Consistent marginals for the spin-½ Heisenberg sawtooth chain

Each cell n ∈ ℤ has spins aₙ and bₙ of length ½ (ħ = 1), and

H = Σₙ [−aₙ·bₙ − bₙ·aₙ₊₁ + 0.75 aₙ·aₙ₊₁].

Bound the ground-state energy per cell, e, by requiring a cluster's density matrix to look translation invariant.

Gaps and percentages come from the printed, rounded numbers, unless stated otherwise.

On the consecutive sites a₁, b₁, a₂, b₂, a₃, b₃, a₄ (written a₁…a₄), sharing each term equally among its copies gives

K = −(1/3) (a₁·b₁ + a₂·b₂ + a₃·b₃ + b₁·a₂ + b₂·a₃ + b₃·a₄) + (1/4) (a₁·a₂ + a₂·a₃ + a₃·a₄),

whose translates add up to H. The sectors of K begin at −0.478 for total spin ½ (14 multiplets), −0.4849 for 3/2 (14), −0.450 for 5/2 (6) and −0.3125 for 7/2 (1). So e ≥ −0.4849 (bounds are verified and rounded outwards). Averaged over translations, the true state has the same reduced density matrix (marginal) on a₁…a₃ and a₂…a₄, and minimizing ⟨K⟩ under that condition raises the bound to −0.4684. To see what matters, each row below requires one more operator to have the same mean on all its copies in the cluster. Each was picked for its gain and simplicity, from up to 13 tried at that step.

operator | copies' means in the previous optimal density matrix | e ≥ | part of the full gain so far | lost if only this row is dropped (from unrounded values)
aₙ·aₙ₊₁ | −0.60, −0.18, −0.60 | −0.4748 | 61% | 12%
aₙ·bₙ₊₁ | −0.06, 0.03 | −0.4727 | 74% | 16%
(aₙ·bₙ)(aₙ₊₁·aₙ₊₂) | −0.123, −0.084 | −0.4699 | 91% | 0.3%
bₙ·aₙ₊₁ | 0.059, 0.095, 0.094 | −0.4690 | 96% | 2%
aₙ·bₙ | 0.082, 0.084, 0.087 | −0.4688 | 98% | 2%
bₙ·aₙ₊₂ | −0.023, −0.046 | −0.4686 | 99% | 2%

The multipliers of these conditions add terms that cancel between translates. Rounded, they give the certificate

K′ = −0.265 a₁·b₁ − 0.505 a₂·b₂ − 0.23 a₃·b₃ − 0.285 b₁·a₂ − 0.505 b₂·a₃ − 0.21 b₃·a₄ + 0.22 a₁·a₂ + 0.345 a₂·a₃ + 0.185 a₃·a₄ − 0.035 a₁·b₂ + 0.035 a₂·b₃ − 0.03 (a₁·b₁)(a₂·a₃) + 0.03 (a₂·b₂)(a₃·a₄) + 0.03 b₁·a₃ − 0.03 b₂·a₄.

The sectors of K′ begin at −0.4690 for total spin ½, −0.4694 for 3/2, −0.467 for 5/2 and −0.3125 for 7/2. So e ≥ −0.4694. The last row's −0.4686 uses the multipliers before rounding, and the full −0.4684 uses all the conditions, in separate certificates.

Matrix-product states of bond dimension χ give e ≤ −0.440 (χ = 2), −0.4519 (χ = 4), −0.4535 (χ = 8), −0.4538 (χ = 16) and −0.4539 (χ = 32). The best product state found has −0.3542, so the correlation energy is about 0.0997. The table's three lower bounds impose no condition, equal means for the terms of H, and equal marginals. The gap from the third to −0.4539 is given relative to the correlation energy.

best cluster tried of each length | states | no condition | terms of H | marginals | gap | time
a₁b₁a₂ | 8 | −0.5625 | −0.5625 | −0.5625 | 109% | 0.5 s
a₁…b₂ | 16 | −0.667 | −0.5625 | −0.5625 | 109% | 0.04 s
a₁…a₃ | 32 | −0.493 | −0.492 | −0.492 | 38% | 0.04 s
a₁…b₃ | 64 | −0.549 | −0.492 | −0.490 | 36% | 0.07 s
a₁…a₄ | 128 | −0.4849 | −0.474 | −0.4684 | 15% | 0.09 s
a₁…b₄ | 256 | −0.524 | −0.474 | −0.466 | 12% | 0.1 s
b₁…b₅ | 512 | −0.544 | −0.474 | −0.465 | 11% | 0.1 s
a₁…b₅ | 1024 | −0.506 | −0.467 | −0.4617 | 7.8% | 0.7 s
a₁…a₆ | 2048 | −0.472 | −0.4622 | −0.4593 | 5.4% | 7 s

Hence −0.4593 ≤ e ≤ −0.4539. The lower bound comes from the marginals on a₁…a₆, by a separate certificate that is not printed. On a₁…a₆, operators outside H close 35% of the gap left at −0.4622.

uncertified mean | optimum on 7 spins | on 11 | trial state
aₙ·bₙ | 0.087 | 0.094 | 0.099
bₙ·aₙ₊₁ | 0.087 | 0.094 | 0.099
aₙ·aₙ₊₁ | −0.393 | −0.363 | −0.342
aₙ·bₙ₊₁ | −0.027 | −0.011 | −0.008
(aₙ·bₙ)(aₙ₊₁·aₙ₊₂) | −0.102 | −0.096 | −0.091
bₙ·aₙ₊₂ | −0.027 | −0.011 | −0.008

With coefficient g on O = aₙ·aₙ₊₁, equal marginals within b₁…b₅ and freshly optimized trial states with χ ≤ 16 give:

g | e ≥ | e ≤ | product state | gap | ⟨O⟩ at the optimum | in the trial state
0.375 | −0.406251 | −0.406249 | −0.406250 | too little correlation energy | 0.250 | 0.250
0.75 | −0.465 | −0.4538 | −0.3542 | 11% | −0.384 | −0.341
1.125 | −0.625 | −0.590 | −0.392 | 18% | −0.455 | −0.384
1.5 | −0.799 | −0.739 | −0.458 | 21% | −0.472 | −0.404
2.25 | −1.159 | −1.050 | −0.618 | 25% | −0.486 | −0.423